Order of two Bloch levels at X in a face-centred cubic lattice with space group F4̄3c

A particle in the infinite continuum has H = −∇² + V, with

V = 3 C₁ − 1.5 C₂
C₁ = sin 4x sin 2y sin 2z + cyclic
C₂ = sin 5x sin 3y sin z − sin 5x sin y sin 3z + cyclic

Lengths are in units of a/2π and energies of (2πħ/a)²/2m, for a cube of side a. Reciprocal vectors G = (h, j, l) have integer entries that are all even or all odd, and |G|² = h² + j² + l².

At Bloch vector k = (1, 0, 0), sector A is odd under (x, y, z) → (−x, −z, y + π) and (−x, −y, z). Sector B is even under (−x, −y, z), and odd under (x + π, −z, −y). Bound their lowest levels, E_A and E_B, and Δ = E_B − E_A. “+ cyclic” adds the two images, under x → y → z → x, of all the terms before it in its sum.

Bounds are rounded outwards (lower ones down, upper ones up), and each term in a sum's upper bound is rounded up. Percentages, and bounds on Δ for this V, come from the printed numbers.

Term by term V ≥ −(3×3 + 1.5×6) = −18, and subdividing the cell proves V ≥ v = −5.85.

Sector A has symmetrized waves of kinetic energy 1, 5, 9, …, of which eleven are needed.

function | kinetic energy t | mean square
f₁ = sin x | 1 | 1/2
f₂ = cos 3x sin 2y sin 2z | 17 | 1/8
f₃ = cos x sin 4y sin 2z + cos x sin 2y sin 4z | 21 | 1/4
f₄ = cos 4x sin 3y sin z − cos 4x sin y sin 3z | 26 | 1/4
f₅ = cos 3x sin 4y sin 2z + cos 3x sin 2y sin 4z | 29 | 1/4
f₆ = cos 2x sin 5y sin z − cos 2x sin y sin 5z | 30 | 1/4
f₇ = cos 5x sin 2y sin 2z | 33 | 1/8
f₈ = sin 5y sin 3z − sin 3y sin 5z | 34 | 1/2
f₉ = cos 2x sin 5y sin 3z − cos 2x sin 3y sin 5z | 38 | 1/4
f₁₀ = cos 4x sin 5y sin z − cos 4x sin y sin 5z | 42 | 1/4
f₁₁ = cos 6x sin 3y sin z − cos 6x sin y sin 3z | 46 | 1/4

C₁f₁ = (1/2) f₂ + (1/2) f₃ − (1/2) f₅ − (1/2) f₇
C₂f₁ = (1/2) f₄ − (1/2) f₆ + (1/2) f₈ − (1/2) f₉ + (1/2) f₁₀ − (1/2) f₁₁
Vf₁ = 1.5 f₂ + 1.5 f₃ − 0.75 f₄ − 1.5 f₅ + 0.75 f₆ − 1.5 f₇ − 0.75 f₈ + 0.75 f₉ − 0.75 f₁₀ + 0.75 f₁₁

So f₁ has energy θ = 1, and squared couplings (after normalization) w₂ = 1.5²/4 = 0.5625, w₃ = 1.5²/2 = 1.125, w₄ = 0.75²/2 = 0.28125, w₅ = 1.5²/2 = 1.125, w₆ = 0.75²/2 = 0.28125, w₇ = 1.5²/4 = 0.5625, w₈ = 0.75² = 0.5625, w₉ = 0.75²/2 = 0.28125, w₁₀ = 0.75²/2 = 0.28125 and w₁₁ = 0.75²/2 = 0.28125. W = V − v is nonnegative with mean 5.85 in f₁, so Cauchy–Schwarz gives W ≥ |Wf₁⟩⟨Wf₁|/⟨f₁, Wf₁⟩ (Aronszajn). This rank-one term lifts the lowest level of −∇² + v from −4.85 to at least E, for any E between that and the next level, −0.85, at which Σ w/(t + v − E) ≤ 5.85²/(E + 4.85) − 5.85. At E = −0.86 the left side is 0.5625/12.01 + 1.125/16.01 + 0.28125/21.01 + 1.125/24.01 + 0.28125/25.01 + 0.5625/28.01 + 0.5625/29.01 + 0.28125/33.01 + 0.28125/37.01 + 0.28125/41.01 ≤ 0.047 + 0.071 + 0.014 + 0.047 + 0.012 + 0.021 + 0.020 + 0.009 + 0.008 + 0.007 = 0.256 and the right is at least 2.727, so E_A ≥ −0.86. V averages 0 in f₃, so f₁ + u f₃ has energy (1 + 1.5 u + 10.5 u²)/(1 + 0.5 u²), and u = −0.075 gives E_A ≤ 0.95.

Sector B starts at t = 1, 5, 9, …, of which ten are needed.

function | t | mean square
g₁ = cos x | 1 | 1/2
g₂ = sin 3x sin 2y sin 2z | 17 | 1/8
g₃ = sin x sin 4y sin 2z + sin x sin 2y sin 4z | 21 | 1/4
g₄ = sin 4x sin 3y sin z − sin 4x sin y sin 3z | 26 | 1/4
g₅ = sin 3x sin 4y sin 2z + sin 3x sin 2y sin 4z | 29 | 1/4
g₆ = sin 2x sin 5y sin z − sin 2x sin y sin 5z | 30 | 1/4
g₇ = sin 5x sin 2y sin 2z | 33 | 1/8
g₈ = sin 2x sin 5y sin 3z − sin 2x sin 3y sin 5z | 38 | 1/4
g₉ = sin 4x sin 5y sin z − sin 4x sin y sin 5z | 42 | 1/4
g₁₀ = sin 6x sin 3y sin z − sin 6x sin y sin 3z | 46 | 1/4

C₁g₁ = (1/2) g₂ + (1/2) g₃ + (1/2) g₅ + (1/2) g₇
C₂g₁ = (1/2) g₄ − (1/2) g₆ + (1/2) g₈ − (1/2) g₉ + (1/2) g₁₀
Vg₁ = 1.5 g₂ + 1.5 g₃ − 0.75 g₄ + 1.5 g₅ + 0.75 g₆ + 1.5 g₇ − 0.75 g₈ + 0.75 g₉ − 0.75 g₁₀

Here θ = 1, and w₂ = 1.5²/4 = 0.5625, w₃ = 1.5²/2 = 1.125, w₄ = 0.75²/2 = 0.28125, w₅ = 1.5²/2 = 1.125, w₆ = 0.75²/2 = 0.28125, w₇ = 1.5²/4 = 0.5625, w₈ = 0.75²/2 = 0.28125, w₉ = 0.75²/2 = 0.28125 and w₁₀ = 0.75²/2 = 0.28125. Now W has mean 5.85, and E = −0.86 lies between −4.85 and −0.85. The sum is 0.5625/12.01 + 1.125/16.01 + 0.28125/21.01 + 1.125/24.01 + 0.28125/25.01 + 0.5625/28.01 + 0.28125/33.01 + 0.28125/37.01 + 0.28125/41.01 ≤ 0.047 + 0.071 + 0.014 + 0.047 + 0.012 + 0.021 + 0.009 + 0.008 + 0.007 = 0.236, against 5.85²/3.99 − 5.85 ≥ 2.727, so E_B ≥ −0.86. V averages 0 in g₃, so g₁ + u g₃ has energy (1 + 1.5 u + 10.5 u²)/(1 + 0.5 u²), and u = −0.075 gives E_B ≤ 0.95.

So far −1.81 ≤ Δ ≤ 1.81, which leaves the order open. Now let P project on a sector's n functions of least kinetic energy, listed above or not. Ritz's upper bound ignores the rest. Schur's lower bound keeps the couplings to them, but lowers V to −5.85 among them. Aronszajn's lowers W = V + 5.85 ≥ 0 to WP(PWP)⁻¹PW, and also bounds the second level, which Temple's inequality needs.

sector | n | Ritz (upper) | Schur | Aronszajn | Temple | (upper − best lower)/splitting | time
A | 1 | 1.00 | −0.86 | −0.86 | no bound | 1.1×10⁴% | 5 ms
A | 5 | 1.00 | 0.72 | 0.73 | −0.70 | 1574% | 5 ms
A | 12 | 0.97 | 0.74 | 0.75 | −0.33 | 1282% | 8 ms
A | 28 | 0.829 | 0.783 | 0.784 | 0.459 | 262% | 14 ms
A | 63 | 0.79134 | 0.79087 | 0.79087 | 0.78279 | 2.7% | 30 ms
A | 139 | 0.790936 | 0.790904 | 0.790904 | 0.790072 | 0.19% | 0.1 s
A | 209 | 0.7909080 | 0.7909059 | 0.7909059 | 0.7908399 | 0.012% | 0.2 s
B | 1 | 1.00 | −0.86 | −0.86 | no bound | 1.1×10⁴% | 3 ms
B | 5 | 1.00 | 0.74 | 0.75 | −0.53 | 1457% | 4 ms
B | 12 | 0.97 | 0.76 | 0.77 | −0.18 | 1166% | 7 ms
B | 28 | 0.830 | 0.804 | 0.804 | 0.603 | 152% | 14 ms
B | 63 | 0.80838 | 0.80804 | 0.80804 | 0.80207 | 2.0% | 31 ms
B | 139 | 0.808089 | 0.808064 | 0.808064 | 0.807389 | 0.15% | 0.1 s
B | 209 | 0.8080667 | 0.8080652 | 0.8080652 | 0.8080162 | 0.0087% | 0.2 s

Hence 0.0171572 ≤ Δ ≤ 0.0171608, and A is lower. The table's percentages take the splitting as 0.017159. Among all the levels at this k (uncertified), E_A is band 1 and E_B is band 2.

First-order perturbation theory gives Δ = 0, missing the splitting. Second order gives 1 − 0.5625/16 − 1.125/20 − 0.28125/25 − 1.125/28 − 0.28125/29 − 0.5625/32 − 0.5625/33 − 0.28125/37 − 0.28125/41 − 0.28125/45 ≈ 0.79213 for A, which is provably too high, by about 7.1% of |Δ|. For B it gives 1 − 0.5625/16 − 1.125/20 − 0.28125/25 − 1.125/28 − 0.28125/29 − 0.5625/32 − 0.28125/37 − 0.28125/41 − 0.28125/45 ≈ 0.80918, which is provably too high, by about 6.5% of |Δ|.

With λV in place of V, the two unrounded second-order sums predict Δ ≈ 0.017045 λ².

λ | predicted | certified Δ
−1 | 0.0170 | [0.0171, 0.0172]
0.25 | 0.00107 | [0.00106, 0.00107]
0.5 | 0.00426 | [0.00426, 0.00427]
1 | 0.0170 | [0.0171, 0.0172]
2 | 0.0682 | [0.0694, 0.0696]
4 | 0.273 | [0.264, 0.267]